Lowest energy at 3 flux quanta per cell in a hexagonal lattice with plane group p31m

A spinless charge in the infinite plane has H = (−i∇ − A)² + V, with

V = −0.2 C₁ − 0.2 C₂ − 0.1 C₃
C₁ = cos x + cos y + cos(x − y)
C₂ = sin(2x − y) − sin(x − 2y) − sin(x + y)
C₃ = cos(3x − 2y) + cos(3x − y) + cos(2x − 3y) + cos(2x + y) + cos(x − 3y) + cos(x + 2y)

The coordinates are the phases bᵢ·r of the cell's reciprocal basis, so ∇² = ∂x² + ∂x∂y + ∂y², with energies in units of ħ²b₁²/2m. Reciprocal vectors G = (h, j) have integer entries, and |G|² = h² + hj + j². Lengths are in units of 1/b₁. The field B = curl A is uniform, and B times the cell's area is 2π × 3. Bound the bottom E₀ of the spectrum.

Bounds are rounded outwards (lower ones down, upper ones up) unless marked ≈, and the factors exp(−X/2) and √(1 − exp(−X)) below are rounded up. Percentages come from the printed numbers.

The cell's area is 4π²/√0.75, so B ≈ 0.413497, and without V the Landau levels are (2n + 1)B. Term by term V ≥ −(0.2×3 + 0.2×3 + 0.1×6) = −1.8, and subdividing the cell proves V ≥ v = −1.21. Hence E₀ ≥ B + v ≥ −0.797. By the diamagnetic inequality, E₀ is also at least its value with no field, which plane waves put above −0.096. To mix the two, let K = (−i∇ − A)² ≥ B and write H = 0.5K + (0.5K + V). The bracket is at least the bottom of −0.5∇² + V, which plane waves put above −0.198. So E₀ ≥ 0.5B − 0.198 ≥ 0.008, better than either.

Let P project on the lowest Landau level. It turns a wave exp(iG·r) into exp(−X/2) times a unitary, with X = |G|²/2B. These are the waves of V and V²:

wave | G² | sum of coefficients' sizes ≤ | X | exp(−X/2) ≤
C₁ | 1 | 3 | 1.21 | 0.547
C₂ | 3 | 3 | 3.628 | 0.164
C₃ | 7 | 6 | 8.46 | 0.015
C₄ = cos(2x − y) + cos(x − 2y) + cos(x + y) | 3 | 3 | 3.628 | 0.164
C₅ = cos 2x + cos 2y + cos(2x − 2y) | 4 | 3 | 4.837 | 0.090
C₆ = sin(3x − 2y) + sin(3x − y) − sin(2x − 3y) − sin(2x + y) − sin(x − 3y) − sin(x + 2y) | 7 | 6 | 8.46 | 0.015
C₇ = cos 3x + cos 3y + cos(3x − 3y) | 9 | 3 | 10.9 | 0.005
C₈ = cos(4x − 2y) + cos(2x − 4y) + cos(2x + 2y) | 12 | 3 | 14.5 | 0.001
C₉ = cos(4x − 3y) + cos(4x − y) + cos(3x − 4y) + cos(3x + y) + cos(x − 4y) + cos(x + 3y) | 13 | 6 | 15.7 | 0.001
C₁₀ = sin(4x − 3y) + sin(4x − y) − sin(3x − 4y) − sin(3x + y) − sin(x − 4y) − sin(x + 3y) | 13 | 6 | 15.7 | 0.001
C₁₁ = cos 4x + cos 4y + cos(4x − 4y) | 16 | 3 | 19.3 | 0.001
C₁₂ = sin(5x − 3y) + sin(5x − 2y) − sin(3x − 5y) − sin(3x + 2y) − sin(2x − 5y) − sin(2x + 3y) | 19 | 6 | 23.0 | 0.001
C₁₃ = cos(5x − 4y) + cos(5x − y) + cos(4x − 5y) + cos(4x + y) + cos(x − 5y) + cos(x + 4y) | 21 | 6 | 25.4 | 0.001
C₁₄ = cos 5x + cos 5y + cos(5x − 5y) | 25 | 3 | 30.2 | 0.001
C₁₅ = cos(6x − 3y) + cos(3x − 6y) + cos(3x + 3y) | 27 | 3 | 32.6 | 0.001
C₁₆ = cos(6x − 4y) + cos(6x − 2y) + cos(4x − 6y) + cos(4x + 2y) + cos(2x − 6y) + cos(2x + 4y) | 28 | 6 | 33.9 | 0.001

So ‖PVP‖ ≤ 0.6×0.547 + 0.6×0.164 + 0.6×0.015 = 0.4356. Each wave leaks out of the level with amplitude √(1 − exp(−X)), so the squared coupling to higher levels is at most (0.6×0.838 + 0.6×0.987 + 0.6×1)² ≤ 2.874. It's also at most ‖PV²P‖, and
V² = 0.15 + 0.05 C₁ + 0.03 C₃ + 0.05 C₄ + 0.06 C₅ + 0.02 C₆ + 0.08 C₇ + 0.03 C₈ + 0.02 C₉ − 0.02 C₁₀ + 0.01 C₁₁ + 0.02 C₁₂ + 0.01 C₁₃ + 0.01 C₁₄ + 0.01 C₁₅ + 0.005 C₁₆
makes that at most 0.15 + 0.15×0.547 + 0.18×0.015 + 0.15×0.164 + 0.18×0.09 + 0.12×0.015 + 0.24×0.005 + 0.09×0.001 + 0.12×0.001 + 0.12×0.001 + 0.03×0.001 + 0.12×0.001 + 0.06×0.001 + 0.03×0.001 + 0.03×0.001 + 0.03×0.001 ≤ 0.280. The two blocks of H are at least B − 0.4356 ≥ −0.0222 and 3B + v ≥ 0.0304. The 2×2 matrix with that diagonal and squared coupling 0.28 gives E₀ ≥ −0.526, which is no improvement. From above, the level's Gaussian state damps each wave by exp(−X). Centred at (0, 0)π, where C₁ ≈ 3.00, C₂ ≈ 0 and C₃ ≈ 6.00, it gives E₀ ≤ 0.235.

The unitaries for (1, 0) and (0, 1) commute up to exp(±2πi × 1/3), so they reduce to 3×3 clock and shift matrices, times phases exp(iθ₁) and exp(iθ₂). Now let P keep N levels. At each θ, Ritz's method gives an upper bound. Any E < (2N + 1)B + v is a lower one if no eigenvalue falls below it on subtracting [PV²P − (PVP)²]/[(2N + 1)B + v − E] (Schur). The best state's energy is stationary in θ, so a grid of half-spacing δ misses it by at most ½Σ|V(G)|(|h| + |j|)²δ² ≈ 7.80δ², an allowance that the lower bounds include.

N | (2N + 1)B + v | E₀ ≥ | E₀ ≤ | width/(B − E₀) | allowance for θ | time
1 | 0.03 | −0.296 | 0.226 | 190% | 0.0029 | 1.3 s
2 | 0.86 | 0.021 | 0.169 | 54% | 0.0029 | 1.2 s
4 | 2.51 | 0.115 | 0.153 | 14% | 0.0029 | 1.5 s
8 | 5.82 | 0.1346 | 0.1419 | 2.7% | 0.0029 | 2.0 s
20 | 15.74 | 0.1361 | 0.1392 | 1.1% | 0.0029 | 6.0 s

So 0.1361 ≤ E₀ ≤ 0.1392, and the lattice lowers the energy by between 0.2742 and 0.2774. The table's percentages take B − E₀ as 0.2742. The lowest level's upper bound alone finds 68% of the proved 0.2742. At other fields:

flux quanta | B | E₀ | B − E₀
0 | 0 | [−0.096, −0.095] | [0.095, 0.096]
2 | 0.2757 | [0.043, 0.051] | [0.224, 0.233]
3 | 0.413497 | [0.1361, 0.1392] | [0.2742, 0.2774]
6 | 0.82699 | [0.420, 0.422] | [0.404, 0.407]